Which operators carry a lower bound: 4 electrons in 4 orbitals of trisilane with its Si1–Si2 and Si2–Si3 bonds stretched to 4.10 Å

Trisilane (H₈Si₃, SMILES [SiH3][SiH2][SiH3], with its heavy atoms numbered from the left), with its Si1–Si2 and Si2–Si3 bonds stretched from 2.31 to 4.10 Å. We keep 4 electrons in 4 localized RHF/6-31G orbitals, and freeze the other 46. Filled in the mean field: 1 = sp(Si2), 2 = σ(Si1–Si2–Si3). Empty: 3 = σ*(Si1–Si2–Si3), 4 = σ*′(Si1–Si2–Si3).

Let a_p and b_p remove an up and a down electron from orbital p, and E_pq = a_p†a_q + b_p†b_q. Then H = Σ h_pq E_pq + ½ Σ (pq|rs) (E_pq E_rs − δ_qr E_ps) is defined by these rounded integrals, with h_pq = h_qp and (pq|rs) = (qp|rs) = (rs|pq). Any others are set to zero. That can drop small repulsion integrals, apart from their mean field, which we add to h. With that and the rounding, this H is only a model of the active space. Energies are in millihartree.
h11 = −1155, h22 = −852, h33 = −805, h44 = −868, h13 = 124, h24 = 91
(11|11) = 346, (11|22) = 212, (11|33) = 220, (11|44) = 282, (22|22) = 218, (22|33) = 214, (22|44) = 210, (33|33) = 222, (33|44) = 204, (44|44) = 286
(12|12) = 44, (13|13) = 55, (14|14) = 40, (23|23) = 82, (24|24) = 53, (34|34) = 44
(11|13) = −84, (11|24) = −57, (22|13) = 2, (22|24) = 6, (33|13) = −4, (33|24) = 13, (44|13) = −49, (44|24) = −56
(12|14) = −17, (12|23) = 45, (12|34) = 40, (13|24) = 42, (14|23) = 16, (14|34) = −6, (23|34) = 52

E₀ is the lowest energy of this finite-basis H for 4 electrons with total spin 0. ⟨H⟩ is linear in the moments γ_pq = ⟨E_pq⟩ and Γ(pq|rs) = ⟨E_pq E_rs⟩ − δ_qr γ_ps, the spin-free one- and two-electron reduced density matrices (RDMs). As H is real, we can take the state to be real, with γ_pq = γ_qp and Γ(pq|rs) = Γ(rs|pq) = Γ(qp|sr). Minimizing ⟨H⟩ over all values of the moments that meet a chosen set of necessary conditions is a semidefinite program, and gives a lower bound (the variational 2-RDM method, or bootstrap).

Our operators are the excitations E_pq, the triplet excitations M_pq = √6 b_p†a_q, the singlet pairs S_pq = b_q a_p + b_p a_q, the triplet pairs T_pq = √6 a_q a_p, the hole pairs S† and T†, and c_p = √2 a_p and c†. The square roots only clear fractions. Averaging a state over all directions of its spin leaves γ and Γ unchanged, so we always do so, for trial states too. Then γ and Γ determine the averages of our operators' products. Normal ordering gives
⟨E_pq†E_rs⟩ = δ_pr γ_qs + Γ(qp|rs)
⟨M_pq†M_rs⟩ = 3δ_pr γ_qs − Γ(qp|rs) − 2Γ(qs|rp)
⟨S_pq†S_rs⟩ = Γ(pr|qs) + Γ(ps|qr)
For holes, add 2δ_pq w_rs + 2δ_rs w_pq − δ_ps w_rq − δ_rq w_ps to each Γ(pq|rs), where w = δ − γ.

The N-representability conditions that we impose are:
- Sum rules, two for the number of electrons and one for the total spin: R = Σ γ_pp − 4, R_pq = Σ_r Γ(pq|rr) − 3γ_pq and V_pq = Σ_r Γ(pr|rq) are zero.
- Box bounds: 0 ≤ γ_pp ≤ 2, 0 ≤ Γ(pp|qq) ≤ 4, and any other γ is within ±1 and Γ within ±2.
- ⟨A†A⟩ ≥ 0 for each single operator A above.
- The square O†O has ⟨O†O⟩ ≥ 0 for every real combination O of the operators in a chosen basis, so that their moment matrix ⟨A†B⟩ is positive semidefinite. It has a block for each type of operator, and the constant 1 counts as type E. Complete blocks give the P (S, T), Q (S†, T†) and G (E, M) conditions.

This H is small enough to diagonalize, so we do that first. To make a trial state, we take the main kets of the exact lowest state, and optimize and round their amplitudes. This trial state, which we don't normalize, gives an upper bound. In its kets, pq creates the singlet pair a_p†b_q† + a_q†b_p†, and pp creates a_p†b_p†.
ψ = 50|11 22⟩ − 29|11 33⟩ + 9|12 34⟩ − 6|22 44⟩ + 5|33 44⟩ + 4|14 23⟩ + 3|11 24⟩ − 3|11 44⟩ − 3|22 33⟩ − 2|13 44⟩
Its energy is U ≈ −2769.876, and its correlation energy, counted from its first ket, is 80. The orbitals hold 1.89, 1.45, 0.54 and 0.11 electrons, each rounded separately. By the gap we mean U minus the lower bound, and by a gain or loss a rise or fall of the lower bound. We also use E₀ to judge our progress and decide when to stop.

We start with all 73 operators in the basis. The bound is then −2771.886, and the gap is 2.010. Adding the T1 and T2 conditions as well, ⟨O†O + OO†⟩ ≥ 0 for every cubic O, would leave 0.255. The question is which of our operators the bound needs, if we let the gap grow to a limit of about 30. Choices are made before rounding, and ties or very near ties are broken arbitrarily. Gains, losses and computed bounds follow from the rounded gaps, so a very small gain or loss shows as zero. Moments, matrix entries, weights and other diagnostics are each rounded from unrounded values, so they can disagree in the last digits, or show as zero when small. Numbers are computed in floating point unless they are called proved. Proved bounds are rounded outwards, and the windows between them come from the printed numbers, as do percentages. By the minimizer we mean the optimal moments, taken near their analytic centre if they aren't unique.

Leaving aside the smallest blocks:
block | operators | gap without it | gap with no other block
E | 17 | 51.6 | 35.0
M | 16 | 2.514 | 340
S | 10 | 3.24 | 403
S† | 10 | 4.37 | 374
T | 6 | 2.010 | 3352
T† | 6 | 2.010 | 3352

The dual solution is a certificate: it writes ⟨H⟩ as the bound plus nonnegative terms, such as weighted squares. A term's slack is its value in ψ, so the slacks add up to the gap and show where the bound, or ψ, falls short. In a tight certificate, an operator's square can therefore have a large weight only if the operator nearly annihilates ψ. A certificate's split into squares isn't unique, so squares that we quote in different places can come from different splits.

These are some of the certificate's main squares:
weight | operator | slack
68 | E23 + 0.72 E34 + 0.65 E12 + 0.52 E32 + … | 0.42
68 | S14† − 0.43 S12† − 0.13 S34† − 0.03 S23† | 0.37
51 | E13 + 0.86 E24 + 0.57 E33 − 1.14 + … | 0.24
39 | S11† − 0.64 S13† − 0.23 S24† + 0.15 S33† + … | 0.11
26 | S44 − 0.71 S24 + 0.19 S22 − 0.17 S13 + … | 0.08
4.6 | M14 + 0.45 M23 − 0.43 M32 + 0.32 M12 + … | 0.19
To see why E23 and E32 go together, note that E23|11 33⟩ = E32|11 22⟩. These kets have amplitudes −29 and 50 in ψ, so they cancel in E23 + 0.58 E32. Its square averages to 0.0058 in ψ, against 0.47 for E23 alone.
Note that S12†|12 34⟩ = −2 S34†|11 22⟩ and S12†|14 23⟩ = S34†|11 22⟩. In ψ, |12 34⟩, |14 23⟩ and |11 22⟩ have amplitudes 9, 4 and 50, so they cancel in S12† + 0.28 S34†. Its square averages to 0.0014 in ψ, against 0.12 for S12† alone.
Note that S13†|12 34⟩ = S24†|11 33⟩ and S13†|14 23⟩ = S24†|11 33⟩. In ψ, |12 34⟩, |14 23⟩ and |11 33⟩ have amplitudes 9, 4 and −29, so they cancel in S13† + 0.45 S24†. Its square averages to 0.0063 in ψ, against 0.12 for S13† alone.

We first remove the whole of blocks T, T†, c and c†, which leaves a gap of 2.123. We then try removing each operator in turn, and drop E11, E44, M11, M13, M21, M22, M24, M31, M33, M42, M43, M44, S12, S14, S23, S34 and S23†, which add little. That leaves a gap of 2.180. From here we remove one operator at a time. Removing an operator is like adding an infinite ε to its diagonal entry in the moment matrix. As ε grows, the bound falls at the rate Z, the operator's diagonal entry in the certificate's Gram matrix. But Z shrinks as other operators take over, at first over the range r = −Z/(dZ/dε). So Zr is a rough guide to the loss. It is usually too low, and far too low if the others can't take over fully. One extra solve gives Z and r for every operator, from the interior-point solver's Hessian on the central path at a barrier weight of gap/200. The first time, we try every removal by solving again. After that we try the four with the least Zr, five at random, and those that lost least when last tried. We take the one that loses least, and the tables show it with a random sample of the others that we tried.

With 36 operators left, the gap is 2.180. We try 36 removals, and show 7.
operator | Z | r | Zr | loss
E12 | 32 | 0.10 | 3.2 | 52.8
E24 | 40 | 0.16 | 6.4 | 51.4
M12 | 1.0 | 0.082 | 0.082 | 0.125
M34 | 0.72 | 0.11 | 0.079 | 0.123
S24 | 14 | 0.15 | 2.1 | 1.92
S33 | 1.0 | 0.067 | 0.067 | 1.00
S12† | 18 | 0.14 | 2.5 | 2.52
We remove M34, which moves an electron from σ*′(Si1–Si2–Si3) to σ*(Si1–Si2–Si3) and flips its spin.

Next we remove M12, which leaves a gap of 2.351.

With 34 operators left, the gap is 2.351. We try 9 removals, and show 7.
operator | Z | r | Zr | loss
E21 | 8.9 | 0.18 | 1.6 | 3.25
E22 | 20 | 0.43 | 8.6 | 122.8
M14 | 3.4 | 0.10 | 0.34 | 0.65
M23 | 1.1 | 0.19 | 0.21 | 0.559
M41 | 0.13 | 2.5 | 0.33 | 0.65
S33 | 1.6 | 0.053 | 0.085 | 1.27
S22† | 1.2 | 0.036 | 0.043 | 1.66
We remove M23, which moves an electron from σ*(Si1–Si2–Si3) to σ(Si1–Si2–Si3) and flips its spin.
The new minimizer has γ33 = 0.46 (0.54 in ψ) and Γ(12|34) = −0.22 (−0.27 in ψ; coefficient 80 in ⟨H⟩, counting every term with this moment). For A = M14, B = M23, C = M32 and D = M41,
⟨A†A⟩ = 3γ44 − 2Γ(11|44) − Γ(14|41) = 0.30
⟨A†B⟩ = −2Γ(12|34) − Γ(14|32) = 0.36, ⟨B†B⟩ = 3γ33 − 2Γ(22|33) − Γ(23|32) = 1.30
⟨A†C⟩ = −2Γ(13|24) − Γ(14|23) = 0.95, ⟨B†C⟩ = −3Γ(23|23) = 2.26, ⟨C†C⟩ = 3γ22 − 2Γ(22|33) − Γ(23|32) = 4.56
⟨A†D⟩ = −3Γ(14|14) = 0.82, ⟨B†D⟩ = −2Γ(13|24) − Γ(14|23) = 0.95, ⟨C†D⟩ = −2Γ(12|34) − Γ(14|32) = 0.36, ⟨D†D⟩ = 3γ11 − 2Γ(11|44) − Γ(14|41) = 5.56
So O = A + 0.8B − 0.6C − 0.2D has ⟨O†O⟩ = −0.28, against 0.092 in ψ.

With 33 operators left, the gap is 2.910. We try 10 removals, and show 6.
operator | Z | r | Zr | loss
E14 | 7.0 | 0.017 | 0.12 | 0.75
E24 | 36 | 0.082 | 3.0 | 129.7
E32 | 17 | 2.3 | 39 | 137.2
M14 | 4.7 | 0.029 | 0.14 | 0.09
M41 | 0.092 | 1.1 | 0.10 | 0.09
S22† | 2.5 | 0.042 | 0.11 | 2.47
We remove M14, which moves an electron from σ*′(Si1–Si2–Si3) to sp(Si2) and flips its spin.
The new minimizer has Γ(14|14) = −0.29 (−0.24 in ψ; coefficient 40 in ⟨H⟩) and Γ(13|24) = −0.43 (−0.39 in ψ; coefficient 84 in ⟨H⟩). For A = M14, B = M32 and C = M41,
⟨A†A⟩ = 3γ44 − 2Γ(11|44) − Γ(14|41) = 0.292
⟨A†B⟩ = −2Γ(13|24) − Γ(14|23) = 0.955, ⟨B†B⟩ = 3γ22 − 2Γ(22|33) − Γ(23|32) = 4.54
⟨A†C⟩ = −3Γ(14|14) = 0.86, ⟨B†C⟩ = −2Γ(12|34) − Γ(14|32) = 0.35, ⟨C†C⟩ = 3γ11 − 2Γ(11|44) − Γ(14|41) = 5.57
So O = A − 0.2B − 0.14C has ⟨O†O⟩ = −0.020, against 0.018 in ψ.

Next we remove these, with the gap after each: M32 → 3.00; M41 → 3.00.

With 30 operators left, the gap is 3.00. We try 10 removals, and show 6.
operator | Z | r | Zr | loss
E14 | 12 | 0.028 | 0.34 | 0.91
E43 | 5.1 | 0.089 | 0.45 | 9.31
S13 | 0.85 | 0.23 | 0.20 | 0.47
S33 | 2.1 | 0.052 | 0.11 | 1.57
S24† | 1.4 | 0.54 | 0.76 | 2.59
S44† | 0.80 | 3.8 | 3.0 | 4.62
We remove S13, which takes a singlet pair from sp(Si2) and σ*(Si1–Si2–Si3). That makes the constant matter more: its loss rises from 108.9 to 142.1.
The new minimizer has Γ(22|44) = 0.06 (0.11 in ψ) and Γ(11|33) = 0.72 (0.98 in ψ). For A = S24, B = S44, C = S13 and D = S22,
⟨A†A⟩ = Γ(22|44) + Γ(24|42) = 0.0835
⟨A†B⟩ = 2Γ(24|44) = 0.0392, ⟨B†B⟩ = 2Γ(44|44) = 0.163
⟨A†C⟩ = Γ(12|34) + Γ(14|32) = −0.1442, ⟨B†C⟩ = 2Γ(14|34) = 0.015, ⟨C†C⟩ = Γ(11|33) + Γ(13|31) = 0.401
⟨A†D⟩ = 2Γ(22|24) = 0.127, ⟨B†D⟩ = 2Γ(24|24) = −0.379, ⟨C†D⟩ = 2Γ(12|32) = 0.032, ⟨D†D⟩ = 2Γ(22|22) = 2.94
So O = A − 0.5B + 0.4C − 0.1D has ⟨O†O⟩ = −0.0086, against 0.016 in ψ.

With 29 operators left, the gap is 3.47. We try 9 removals, and show 7.
operator | Z | r | Zr | loss
E21 | 5.5 | 0.20 | 1.1 | 2.45
E43 | 7.8 | 0.21 | 1.6 | 14.86
S11 | 0.36 | 2.2 | 0.79 | 1.43
S33 | 0.92 | 0.27 | 0.25 | 1.13
S14† | 34 | 0.0093 | 0.32 | 2.50
S24† | 2.2 | 0.53 | 1.2 | 3.62
S44† | 0.88 | 3.8 | 3.3 | 5.37
We remove S33, which takes a singlet pair from σ*(Si1–Si2–Si3). That makes S33† matter more: its loss rises from 6.45 to 16.71.
The new minimizer has Γ(24|24) = −0.22 (−0.09 in ψ; coefficient 53 in ⟨H⟩), Γ(34|34) = −0.022 (0.06 in ψ; coefficient 44 in ⟨H⟩), Γ(11|11) = 1.84, Γ(12|12) = 0.10, Γ(13|13) = −0.13, Γ(14|14) = −0.26, Γ(22|22) = 1.46, Γ(23|23) = −0.74, Γ(33|33) = 0.47 and Γ(44|44) = 0.09. For O = S44 + 0.7 S33 + 0.5 S22 + 0.2 S11,
⟨O†O⟩ = 2Γ(44|44) + 0.98Γ(33|33) + 0.5Γ(22|22) + 0.08Γ(11|11) + 2.8Γ(34|34) + 2Γ(24|24) + 0.8Γ(14|14) + 1.4Γ(23|23) + 0.56Γ(13|13) + 0.4Γ(12|12) = 1.52 (diagonal) − 1.78 (cross terms) = −0.26, against 0.022 in ψ.

With 28 operators left, the gap is 4.60. We try 10 removals, and show 7.
operator | Z | r | Zr | loss
E14 | 27 | 0.062 | 1.7 | 3.26
E21 | 1.9 | 0.26 | 0.49 | 1.32
E31 | 5.2 | 1.2 | 6.2 | 10.67
E41 | 0.69 | 1.0 | 0.69 | 1.18
S11 | 0.28 | 2.4 | 0.67 | 1.22
S13† | 20 | 0.59 | 12 | 49.9
S33† | 2.4 | 2.0 | 4.8 | 16.71
We remove E41, which moves an electron from sp(Si2) to σ*′(Si1–Si2–Si3).
The new minimizer has Γ(14|14) = −0.291 (−0.24 in ψ; coefficient 40 in ⟨H⟩), Γ(14|41) = −0.094 (−0.078 in ψ; coefficient 40 in ⟨H⟩), γ11 = 1.88 and γ44 = 0.116. For O = E14 + 0.2 E41,
⟨O†O⟩ = [γ44 + Γ(14|41)] + 0.04[γ11 + Γ(14|41)] + 0.4Γ(14|14) = 0.022 + 0.071 − 0.116 = −0.023, against 0.012 in ψ.

With 27 operators left, the gap is 5.78. We try 12 removals, and show 8.
operator | Z | r | Zr | loss
E12 | 45 | 0.29 | 13 | 61.2
E24 | 47 | 0.25 | 12 | 130.4
E33 | 22 | 0.76 | 17 | 138.1
E42 | 7.3 | 1.4 | 10 | 21.37
S11 | 0.39 | 2.7 | 1.1 | 1.88
S22 | 0.62 | 2.8 | 1.7 | 2.80
S24 | 11 | 0.27 | 3.0 | 3.54
S24† | 1.6 | 0.50 | 0.80 | 4.01
We remove S11, which takes a singlet pair from sp(Si2).
The new minimizer has Γ(24|24) = −0.246 (−0.09 in ψ; coefficient 53 in ⟨H⟩), Γ(14|14) = −0.374 (−0.24 in ψ; coefficient 40 in ⟨H⟩), Γ(11|11) = 1.85, Γ(12|12) = 0.11, Γ(22|22) = 1.47 and Γ(44|44) = 0.078. For O = S44 + 0.2 S11 + 0.2 S22,
⟨O†O⟩ = 2Γ(44|44) + 0.08Γ(11|11) + 0.08Γ(22|22) + 0.8Γ(14|14) + 0.8Γ(24|24) + 0.16Γ(12|12) = 0.156 + 0.148 + 0.118 − 0.299 − 0.197 + 0.018 = −0.056, against 0.086 in ψ.

With 26 operators left, the gap is 7.66. We try 10 removals, and show 8.
operator | Z | r | Zr | loss
1 | 106 | 0.12 | 13 | 146.2
E14 | 13 | 0.089 | 1.2 | 4.08
E21 | 2.7 | 0.38 | 1.0 | 2.16
E31 | 4.2 | 1.0 | 4.2 | 9.21
E33 | 24 | 0.52 | 12 | 137.1
S22 | 0.64 | 2.8 | 1.8 | 2.59
S13† | 28 | 0.15 | 4.2 | 57.7
S22† | 5.7 | 0.32 | 1.8 | 12.90
We remove E21, which moves an electron from sp(Si2) to σ(Si1–Si2–Si3).
The new minimizer has Γ(14|43) = 0.06 (0.00 in ψ; coefficient −12 in ⟨H⟩) and Γ(12|43) = −0.14 (−0.05 in ψ; coefficient 80 in ⟨H⟩). For A = E14, B = E34, C = E12 and D = E21,
⟨A†A⟩ = γ44 + Γ(14|41) = 0.054
⟨A†B⟩ = Γ(14|43) = 0.0563, ⟨B†B⟩ = γ44 + Γ(34|43) = 0.206
⟨A†C⟩ = γ24 + Γ(12|41) = 0.010, ⟨B†C⟩ = Γ(12|43) = −0.140, ⟨C†C⟩ = γ22 + Γ(12|21) = 0.253
⟨A†D⟩ = Γ(12|14) = 0.029, ⟨B†D⟩ = Γ(12|34) = −0.212, ⟨C†D⟩ = Γ(12|12) = 0.042, ⟨D†D⟩ = γ11 + Γ(12|21) = 0.61
So O = A − 0.9B − 0.5C − 0.3D has ⟨O†O⟩ = −0.018, against 0.042 in ψ.

With 25 operators left, the gap is 9.82. We try 8 removals, and show 6.
operator | Z | r | Zr | loss
E14 | 34 | 0.19 | 6.5 | 11.78
E23 | 66 | 9.5 | 627 | 159.0
E31 | 5.3 | 1.3 | 6.9 | 12.44
S22 | 0.29 | 2.5 | 0.73 | 1.53
S24 | 4.4 | 0.44 | 1.9 | 1.88
S44 | 9.5 | 0.38 | 3.6 | 2.22
We remove S22, which takes a singlet pair from σ(Si1–Si2–Si3).
The new minimizer has Γ(24|24) = −0.32 (−0.09 in ψ; coefficient 53 in ⟨H⟩), Γ(24|44) = 0.06 (0.01 in ψ; coefficient −112 in ⟨H⟩), Γ(22|22) = 1.32, Γ(22|24) = 0.17, Γ(22|44) = 0.19, Γ(24|42) = 0.04 and Γ(44|44) = 0.03. For O = S44 − 0.5 S24 + 0.3 S22,
⟨O†O⟩ = 2Γ(44|44) + 0.25[Γ(22|44) + Γ(24|42)] + 0.18Γ(22|22) − 2Γ(24|44) + 1.2Γ(24|24) − 0.6Γ(22|24) = 0.06 + 0.06 + 0.24 − 0.12 − 0.38 − 0.10 = −0.24, against 0.19 in ψ.

With 24 operators left, the gap is 11.35. We try 8 removals.
operator | Z | r | Zr | loss
E24 | 56 | 0.73 | 41 | 136.2
E32 | 20 | 13 | 260 | 201.8
E34 | 28 | 3.3 | 92 | 257.9
S24 | 2.9 | 0.31 | 0.90 | 0.69
S44 | 8.2 | 0.19 | 1.6 | 0.69
S14† | 19 | 0.067 | 1.3 | 4.16
S34† | 3.4 | 1.2 | 4.1 | 6.34
S44† | 2.6 | 37 | 96 | 75.8
We remove S24, which takes a singlet pair from σ(Si1–Si2–Si3) and σ*′(Si1–Si2–Si3). That makes the constant matter more: its loss rises from 157.7 to 222.7.
The new minimizer has Γ(24|44) = 0.091 (0.01 in ψ; coefficient −112 in ⟨H⟩), Γ(44|44) = 0 (0.04 in ψ), Γ(22|44) = 0.18 and Γ(24|42) = 0.01. For O = S44 − 0.6 S24,
⟨O†O⟩ = 2Γ(44|44) + 0.36[Γ(22|44) + Γ(24|42)] − 2.4Γ(24|44) = 0.000 + 0.068 − 0.218 = −0.150, against 0.11 in ψ.

Next we remove S44, which leaves a gap of 12.04.

With 22 operators left, the gap is 12.04. We try 8 removals.
operator | Z | r | Zr | loss
E14 | 56 | 0.35 | 20 | 17.75
E24 | 56 | 0.86 | 48 | 167.0
E33 | 41 | 0.77 | 32 | 244.9
S12† | 16 | 0.50 | 8.0 | 11.29
S13† | 30 | 0.51 | 15 | 161.1
S14† | 7.6 | 0.038 | 0.29 | 7.30
S24† | 2.7 | 2.1 | 5.7 | 71.8
S34† | 2.9 | 1.1 | 3.2 | 5.66
We remove S34†, which puts a singlet pair into σ*(Si1–Si2–Si3) and σ*′(Si1–Si2–Si3). That makes E31 matter more: its loss rises from 14.38 to 41.4.
The new minimizer has Γ(14|23) = −0.38 (−0.03 in ψ; coefficient 32 in ⟨H⟩) and Γ(12|21) = −1.50 (−1.32 in ψ; coefficient 44 in ⟨H⟩). For A = S12† and B = S34†,
⟨A†A⟩ = 2 − γ11 − γ22 + Γ(11|22) + Γ(12|21) = 0.05
⟨A†B⟩ = Γ(13|24) + Γ(14|23) = −0.93, ⟨B†B⟩ = 2 − γ33 − γ44 + Γ(33|44) + Γ(34|43) = 1.53
So O = A + 0.5B has ⟨O†O⟩ = −0.50, against 0.068 in ψ.

With 21 operators left, the gap is 17.70. We try 10 removals, and show 7.
operator | Z | r | Zr | loss
E14 | 66 | 1.5 | 99 | 116.1
E31 | 8.6 | 2.2 | 19 | 41.4
E34 | 29 | 1.4 | 41 | 283
E43 | 21 | 5.0 | 105 | 153.5
S12† | 7.2 | 0.31 | 2.2 | 5.63
S24† | 2.5 | 4.7 | 12 | 68.2
S33† | 1.5 | 5.5 | 8.3 | 18.5
We remove S12†, which puts a singlet pair into sp(Si2) and σ(Si1–Si2–Si3).
The new minimizer has Γ(11|24) = 0.78 (0.17 in ψ; coefficient −114 in ⟨H⟩) and Γ(12|41) = 0.20 (−0.08 in ψ; coefficient −34 in ⟨H⟩). For A = S12† and B = S14†,
⟨A†A⟩ = 2 − γ11 − γ22 + Γ(11|22) + Γ(12|21) = 0.04
⟨A†B⟩ = −γ24 + Γ(11|24) + Γ(12|41) = 0.97, ⟨B†B⟩ = 2 − γ11 − γ44 + Γ(11|44) + Γ(14|41) = 0.13
So O = A − B has ⟨O†O⟩ = −1.8, against 0.13 in ψ.

Next we remove S14†, which leaves a gap of 23.33.

Every removal that we try now would take the gap past our limit, so we stop. A check of all the removals shows that the cheapest, of S33†, would raise it to 40.7. We end with these 19 operators, for which the bound is −2793.21 and the gap is 23.33:
Block E: all but E11, E21, E41 and E44
Block S†: all but S12†, S14†, S23† and S34†

Losses don't add. Two operators that can stand in for each other lose more together than the sum, and two that need each other lose less. We try a random 40 of the 133 pairs that share an orbital or a block. These are the three that lose most relative to the sum, the two that lose least, and two more at random:
A | B | without A | without B | without both
1 | E32 | 287 | 282 | 470
1 | E33 | 287 | 364 | 451
E13 | S13† | 153.9 | 167.5 | 237.1
E23 | S22† | 176.0 | 102.6 | 517
E24 | E42 | 213.2 | 78.3 | 727
E24 | S24† | 213.2 | 65.3 | 307
E31 | S33† | 51.6 | 17.4 | 175.9

For comparison, a greedy search upwards from an empty basis picks these, with the gap after each: M12, M14, M23 and M34 → 2289; M32 → 1847; M43 → 1679; M11 and M13 → 1349; M24 → 1176; M44 → 906; M21 → 747; M22 → 579; M31 → 451; M42 → 380; S11, S22, S33 and S44 → 213.0; S24 → 177.7.

For a proof in whole numbers, we take the conditions that we chose, and leave out operators or split blocks wherever that loses little. We then search for whole numbers near their sum-of-squares certificate for 4⟨H⟩, by lattice reduction and simulated annealing, having found nothing good enough for ⟨H⟩ or 2⟨H⟩. Each Gram matrix Z below is given by its lower triangle. It is positive semidefinite, since in Gaussian elimination every pivot is positive, and so Σ Z_AB ⟨A†B⟩ ≥ 0.

1: 628
E24: −402 267
E13: −249 137 176
E33: −326 215 110 175
E22: −310 196 131 159 154
E31: −149 97 56 78 73 36
E42: −134 80 71 65 68 31 33
Pivots: 628, 10, 25, 0.80, 0.11, 0.004, 0.13

E12: 326
E14: −88 294
E23: 252 31 259
E34: 160 −64 145 118
E32: 140 64 144 60 99
E43: 127 30 128 70 79 72
Pivots: 326, 270, 28, 7.9, 0.39, 1.1

S11†: 120
S13†: −90 90
S22†: 44 −36 18
S24†: −34 33 −16 17
S44†: 40 −27 13 −8 15
S33†: 27 −24 10 −8 9 7
Pivots: 120, 23, 1.5, 0.49, 0.13, 0.04

Single squares, with |O|² = O†O: 23|M24|²
Sum rules: −2426 R + 553 R11 − 392 R13 + 295 R22 − 456 R24 + 236 R33 + 574 R44 − 101 V11 + 80 V13 − 49 V22 + 40 V24 + 19 V33 − 33 V44
Subtract the averages of all these from 4⟨H⟩. For example, these coefficients of 4⟨H⟩ split as follows:
Γ(12|21): 176 = 326 (E) − 150 (sum rules)
Γ(12|34): 320 = 254 (E) + 66 (S†)
Γ(13|24): 336 = 336 (E)
Γ(13|31): 220 = 212 (E) + 90 (S†) − 82 (sum rules)
Γ(23|23): 328 = 288 (E) + 40 (S†)
The remainder is −11186 − γ11 + 2γ33 + 5γ44 + Γ(11|33) + Γ(11|44) + 7Γ(22|33) + 6Γ(33|44) + Γ(44|44), which by the box bounds is at least −11188.
So E₀ ≥ −11188/4. The computed bound was −2793.21, so this shorter proof gives up 3.79.

With the trial state, we have proved −2797.00 ≤ E₀ ≤ −2769.87, a window of 27.13, or 34% of ψ's correlation energy. Our earlier diagonalization gave E₀ ≈ −2770.13, so the lower bound is off by 26.87 and the upper by 0.26.